Exactly solvable pieces for the spin-3/2 Heisenberg model on the pendant-spin triakis triangular lattice, J = (1, 3/4, 1/2, 1/2)

Spins 3/2 sit on the infinite triakis triangular lattice with one extra site hanging from every site. Its 2D cell has six sites (A, B1, B2, C, D1, D2), and A(1,0) is A shifted by (1,0) cells. Each cell's twelve bonds form four symmetry classes:
class 1, J₁ = 1: A–A(1,0), A–A(0,1), A–A(1,−1) (making a connected net)
class 2, J₂ = 3/4: A–B1, A–B1(−1,0), A–B1(0,−1), A–B2, A–B2(1,0), A–B2(0,1) (making a connected net)
class 3, J₃ = 1/2: A–C (to the pendant sites, making dimers)
class 4, J₄ = 1/2: B1–D1, B2–D2 (to the pendant sites, making dimers)
H = Σ J Sᵢ·Sⱼ counts each bond once, with ħ = 1. Bound the ground-state energy per site, e.

Decimal bounds are rounded outwards (lower ones down, upper ones up). Gaps and percentages come from the printed numbers.

Let cₖ be the mean of ⟨S·S⟩ over class k. The classes have 1/2, 1, 1/6 and 1/3 bonds per site, so e = (1/2)c₁ + (3/4)c₂ + (1/12)c₃ + (1/6)c₄. An operator inequality on a small piece, averaged over its symmetry copies, constrains c₁, c₂, c₃ and c₄ in any state. Minimizing e under such constraints gives a lower bound. A piece's sites are numbered as listed, and a sum of spins shares its letter with its quantum number.

Single bonds allow −15/4 ≤ c₁, c₂, c₃, c₄ ≤ 9/4, so e ≥ −45/8, with the optimum c = (−15/4, −15/4, −15/4, −15/4).

Stars.
(a) On the four-arm star {B1, A, D1, A(1,0), A(0,1)}, K = S₂+S₃+S₄+S₅ and T = S₁+K give S₁·K = (1/2)T(T+1) − (1/2)K(K+1) − 15/8, with minimum −21/2 at (K, T) = (6, 9/2) (next −9 at (5, 7/2), then −15/2 at (4, 5/2)). Its bonds 1–2, 1–4, 1–5 (class 2) and 1–3 (class 4) give 3c₂ + c₄ ≥ −21/2, which the last optimum's −15 violates.
(b) On the seven-arm star {A, C, A(1,0), A(−1,0), A(0,1), A(0,−1), A(1,−1), A(−1,1)}, K = S₂+…+S₈ and T = S₁+K give S₁·K = (1/2)T(T+1) − (1/2)K(K+1) − 15/8, with minimum −69/4 at (K, T) = (21/2, 9) (next −63/4 at (19/2, 8), then −57/4 at (17/2, 7)). Its bonds 1–3, 1–4, 1–5, 1–6, 1–7, 1–8 (class 1) and 1–2 (class 3) give 6c₁ + c₃ ≥ −69/4, which the last optimum's −105/4 violates.
(c) On the 13-arm star {A, B1, B2, C, A(1,0), A(−1,0), A(0,1), A(0,−1), B1(−1,0), B1(0,−1), B2(1,0), B2(0,1), A(1,−1), A(−1,1)}, K = S₂+…+S₁₄ and T = S₁+K give S₁·K = (1/2)T(T+1) − (1/2)K(K+1) − 15/8, with minimum −123/4 at (K, T) = (39/2, 18) (next −117/4 at (37/2, 17), then −111/4 at (35/2, 16)). Its six class-1, six class-2 and one class-3 bonds give 6c₁ + 6c₂ + c₃ ≥ −123/4, which the last optimum's −195/4 violates.
By (a), (b) and (c), e = (1/6)(3c₂ + c₄) + (1/24)(6c₁ + c₃) + (1/24)(6c₁ + 6c₂ + c₃) ≥ −7/4 − 23/32 − 41/32 = −15/4, now at c = (−5/2, −9/4, −9/4, −15/4).

Simplices.
(d) On the tetrahedron {A, B1, A(1,0), A(0,1)}, T = S₁+S₂+S₃+S₄ gives S₁·S₂ + S₁·S₃ + S₁·S₄ + S₂·S₃ + S₂·S₄ + S₃·S₄ = (1/2)T(T+1) − 15/2, with minimum −15/2 at T = 0 (next −13/2 at 1, then −9/2 at 2). Its bonds 1–3, 1–4, 3–4 (class 1) and 1–2, 2–3, 2–4 (class 2) give 3c₁ + 3c₂ ≥ −15/2, which the last optimum's −57/4 violates.
The new optimum also rests on pieces of an earlier kind.
(e) On the two-arm star {A, B1, C}, K = S₂+S₃ and T = S₁+K give S₁·K = (1/2)T(T+1) − (1/2)K(K+1) − 15/8, with minimum −6 at (K, T) = (3, 3/2) (next −9/2 at (2, 1/2), then −7/2 at (3, 5/2)). Its bonds 1–2 (class 2) and 1–3 (class 3) give c₂ + c₃ ≥ −6, which the last optimum's −9/2 satisfies.
(f) The two-arm star {B1, A, D1} has the levels of (e). Its bonds 1–2 (class 2) and 1–3 (class 4) give c₂ + c₄ ≥ −6, which the last optimum's −6 just meets.
By (e), (f) and (d), e = (1/12)(c₂ + c₃) + (1/6)(c₂ + c₄) + (1/6)(3c₁ + 3c₂) ≥ −1/2 − 1 − 5/4 = −11/4, now at c = (−1/4, −9/4, −15/4, −15/4).

Complete multipartite pieces gain nothing, as c = (−1/4, −9/4, −15/4, −15/4) still satisfies all 5 inequalities kept for these pieces, which aren't listed here.

Pieces with weighted inner bonds.
(g) On the tetrahedron {B1, A, A(1,0), A(0,1)}, K = S₂+S₃+S₄ and T = S₁+K give 5S₁·K + 3(S₂·S₃ + S₂·S₄ + S₃·S₄) = (5/2)T(T+1) − K(K+1) − 105/4, with minimum −30 at (K, T) = (3/2, 0) and (5/2, 1) (next −27 at (7/2, 2), then −25 at (3/2, 1)). Its bonds 2–3, 2–4, 3–4 (class 1) and 1–2, 1–3, 1–4 (class 2), counted with their weights, give 9c₁ + 15c₂ ≥ −30, which the last optimum's −36 violates.
(h) On the 5-site piece {B1, D1, A, A(1,0), A(0,1)}, K = S₃+S₄+S₅, L = S₂+K and T = S₁+L give 5S₁·L + 3(S₃·S₄ + S₃·S₅ + S₄·S₅) = (5/2)T(T+1) − (5/2)L(L+1) + (3/2)K(K+1) − 105/4, with minimum −165/4 at (K, L, T) = (3/2, 3, 3/2) and (5/2, 4, 5/2) (next −153/4 at (1/2, 2, 1/2) and (7/2, 5, 7/2)). Its bonds 3–4, 3–5, 4–5 (class 1), 1–3, 1–4, 1–5 (class 2) and 1–2 (class 4), counted with their weights, give 9c₁ + 15c₂ + 5c₄ ≥ −165/4, which the last optimum's −219/4 violates.
(i) On the 6-site piece {A, A(1,0), B1, A(0,1), B2(1,0), A(1,−1)}, K = S₁+S₂, L = S₃+S₄, M = S₅+S₆, N = L+M and T = K+N give 2K·N + 2S₅·S₆ + 2S₃·S₄ + 3S₁·S₂ = T(T+1) − N(N+1) + M(M+1) + L(L+1) + (1/2)K(K+1) − 105/4, with minimum −105/4 at (K, L, M, N, T) = (0, 0, 0, 0, 0), (3, 2, 2, 4, 1), (3, 2, 3, 5, 2) and (3, 3, 3, 6, 3) (next −101/4), up to swapping like groups of sites. Its five class-1 and six class-2 bonds, counted with their weights, give 11c₁ + 12c₂ ≥ −105/4, which the last optimum's −119/4 violates.
By c₃ ≥ −15/4, (g), (h) and (i), e = (1/12)c₃ + (7/1140)(9c₁ + 15c₂) + (1/30)(9c₁ + 15c₂ + 5c₄) + (1/76)(11c₁ + 12c₂) ≥ −5/16 − 7/38 − 11/8 − 105/304 = −337/152, now at c = (−45/76, −125/76, −15/4, −9/4).

Trial states give upper bounds.
Point the spins in a plane, with A at 0°, B1 at 90°, B2 at 270°, C at 180°, D1 at 270°, D2 at 90°, and turn them by 210° and 270° per cell along the two axes. Then c₁ = (3/4)cos 60° + (3/4)cos 90° + (3/4)cos 150°, c₂ = (3/4)cos 90° + (3/4)cos 120° + (3/4)cos 180°, c₃ = (9/4)cos 180° and c₄ = (9/4)cos 180°, so e ≤ −1.5435.
Put B1, B2 and C down and A, D1 and D2 up, reversing with each step along the second axis. Then 2 of 3, 4 of 6, 1 of 1 and 2 of 2 bonds are antiparallel, so c = (−3/4, −3/4, −9/4, −9/4) and e ≤ −3/2 = −1.5.
On each antiparallel bond, with i up and j down, now apply exp(−2iθ SˣᵢSʸⱼ), and write s = sin θ, u = cos θ. These gates commute, and a partner of spin S shortens a site's mean spin by u^(2S). Summing 2S over a site's partners gives m = 27 (A), 9 (B1, B2) and 3 (C, D1, D2). With g = uᵐ⁻¹, a gated bond's ⟨S·S⟩ is multiplied by gᵢgⱼ + s(gᵢ + gⱼ), and any other's by u^(2S) for each partner that its ends don't share:
  c₁ = (3/4)u³⁰ − (3/2)u⁵² − 3su²⁶
  c₂ = (3/4)u²⁴ − (3/2)u³⁴ − (3/2)su⁸ − (3/2)su²⁶
  c₃ = −(9/4)u²⁸ − (9/4)su² − (9/4)su²⁶
  c₄ = −(9/4)u¹⁰ − (9/4)su² − (9/4)su⁸
At s = 0.08, c ≈ (−0.80903, −0.87786, −2.40101, −2.53320) and e ≤ −1.6851.

Each row keeps the pieces above it, except in the last column. Gaps run from the exact fractions above to the −1.6851 of the gated state, relative to its magnitude.
pieces added | inequalities kept for these pieces (the strongest for each left side) | e ≥ | gap | e ≥ from these and single bonds
single bonds | 8 | −5.6250 | 234% | −5.6250
stars | 16 | −3.7500 | 123% | −3.7500
simplices | 3 | −2.7500 | 63% | −2.8750
complete multipartite pieces | 5 | −2.7500 | 63% | −4.3125
pieces with weighted inner bonds | 152 | −2.2172 | 32% | −2.2172
The last column also rests on:
  c₁ + 2c₂ ≥ −21/4, from equal weights on the triangle {A, B1, A(0,1)}
  2c₁ + 4c₂ ≥ −33/2, from equal weights on the complete bipartite graph of 2 + 3 sites {A, A(1,0), B1, A(0,1), B2(1,0)}
  4c₁ + 4c₂ ≥ −21, from equal weights on the complete bipartite graph of 2 + 4 sites {A, A(1,0), B1, A(0,1), B2(1,0), A(1,−1)}
  for simplices, e = (1/12)c₃ + (1/6)c₄ + (1/4)(c₁ + 2c₂) + (1/12)(3c₁ + 3c₂) ≥ −5/16 − 5/8 − 21/16 − 5/8 = −23/8
  for complete multipartite pieces, e = (1/12)c₃ + (1/6)c₄ + (1/8)(2c₁ + 4c₂) + (1/16)(4c₁ + 4c₂) ≥ −5/16 − 5/8 − 33/16 − 21/16 = −69/16
Of the inequalities kept in all rows together, 164 aren't printed above, as no bound in the table needs them.

So −2.2172 ≤ e ≤ −1.6851. The gated state leaves slack 1.3490 in c₃ ≥ −15/4, 9.5508 in (g), 8.1348 in (h) and 6.8164 in (i). Multiplied by 1/12, 7/1140, 1/30 and 1/76, that is 21%, 11%, 51% and 17% of the gap of 0.5321. With e ≤ −1.6851, single bonds and the lettered inequalities force −2.936 ≤ c₁ ≤ 2.246; −3.348 ≤ c₂ ≤ 0.504; c₄ ≤ 0.943.